10 + 1 unequal charges on the sphere S² with the long-range repulsion −r

11 classical particles lie on the unit sphere in ℝ³: 10 of kind A with charge q = 1 and 1 of kind B with charge q = 3. A pair at chord distance r has the energy qq′ times −r. Enclose the lowest total energy E₀.

Bounds are rounded outwards (lower ones down, upper ones up). Unless stated otherwise, gaps come from the printed bounds.

With t = x·y = 1 − r²/2, two unit charges have f(t) = −(2 − 2t)^(1/2). The zonal polynomials of S² are P₁ = t, P₂ = (3t² − 1)/2, P₃ = (5t³ − 3t)/2, P₄ = (35t⁴ − 30t² + 3)/8, … By the addition theorem, Σ_ij z_i z_j P_k(t_ij) ≥ 0 for any weights z.

First take z = q. Then any h = Σ c_k P_k ≤ f with c₁, c₂, … ≥ 0 gives E₀ ≥ [169c₀ − 19h(1)]/2, as Σq = 13 and Σq² = 19. That is the Delsarte–Yudin problem for M = 169/19 ≈ 8.895 equal particles. If their low multipoles vanished, a particle's partners would have Σ t^j = M⟨t^j⟩ − 1, with the uniform average ⟨t^j⟩, that is −1, 1.9649, −1, 0.7789, … The best h of degree m touches f at the nodes t of their Gauss or Radau rule, with weights w, and proves 9.5 Σ w f. The table uses the unrounded t and w.
m | t (w) | f(t) | lower bound
1 | −0.127 (7.89) | −1.501 | −112.59
2 | −1 (1.85), 0.140 (6.05) | −2.000, −1.312 | −110.442
3 | −0.693 (3.32), 0.284 (4.57) | −1.840, −1.196 | −110.031

A single h touches f at the same t for all pairs, whatever their charges. Instead give pairs of the kinds a and b their own h_ab = c_ab + Σ G_k[a, b] P_k ≤ f. If the matrices G_k are positive semidefinite, each multipole term T_k = ½ Σ_ij q_i q_j G_k[a_i, a_j] P_k(t_ij) is nonnegative, and E is a constant plus Σ_pairs qq′(f − h_ab) + Σ T_k. A certificate of degree 4, checked in interval arithmetic, is
h_AA = −1.34386 + 0.7729 P₁ + 0.1519 P₂ + 0.0465 P₃ + 0.0113 P₄
h_AB = −1.36915 + 0.7112 P₁ + 0.0863 P₂ + 0.0025 P₃ − 0.0053 P₄
The lone B has no pair of its own, and G_k[B, B] = 0.6545, 0.0491, 0.0002, 0.0025. The G_k pass an exact positivity test, with determinants 5.8×10⁻⁵, 1.1×10⁻⁵, 3.1×10⁻⁶, 1.6×10⁻⁷. The constant is qq′c_ab for each pair, less ½q² Σ_k G_k[a, a] for each particle:
E₀ ≥ 45 × (−1.34386) + 30 × (−1.36915) − 5 × 0.9826 − 4.5 × 0.7063 = −109.63955.

Semidefinite programs give the best certificates. The middle columns are the dual optimum's nearest shell with at least 0.05 partners, as t (partners), and are uncertified.
degree | A around A | A around B | lower bound | seconds
1 | −0.03 (9) | −0.27 (10) | −112.41 | 0.06
2 | 0.273 (6.9) | −0.116 (8.14) | −110.236 | 0.09
4 | 0.503 (4.26) | 0.007 (6.42) | −109.6366 | 0.2
5 | 0.517 (4.03) | 0.014 (6.33) | −109.6249 | 0.2
9 | 0.52 (3.97) | 0.013 (6.35) | −109.6238 | 0.4
16 | 0.521 (3.96) | 0.012 (6.35) | −109.6237 | 0.5

The best of 800 numerical descents (point group C2v) has its nearest pairs in these ranges (up to four in a row).
pairs | t (partners) | energy of all such pairs
A around A | 0.6 to 0.52 (2.8), 0.46 (0.4), 0.3 (0.8), 0.2 (0.2) | −62.2185
A around B | 0.04 (6), −0.73 to −0.77 (4) | −47.3908
So −109.6237 ≤ E₀ ≤ −109.6093. Relative to the correlation energy (the 9.609 saved over random positions), the gap is 4.4% with a single h of degree 3, and with matrices 29% at degree 1, 6.5% at 2, 0.28% at 4, 0.16% at 5, 0.15% at 9 and 0.15% at 16.

From unrounded values, the last gap comes from f − h on AA pairs (27%), T₅ (22%), T₄ (18%), T₈ (16%) and other terms, each no larger (17% in all). In the degree-16 certificate, the top eigenvectors of G₁, G₂, …, times the charges, weight a B 2.76, 1.69, 0.15, −1.31 times as much as an A, against the charge ratio 3.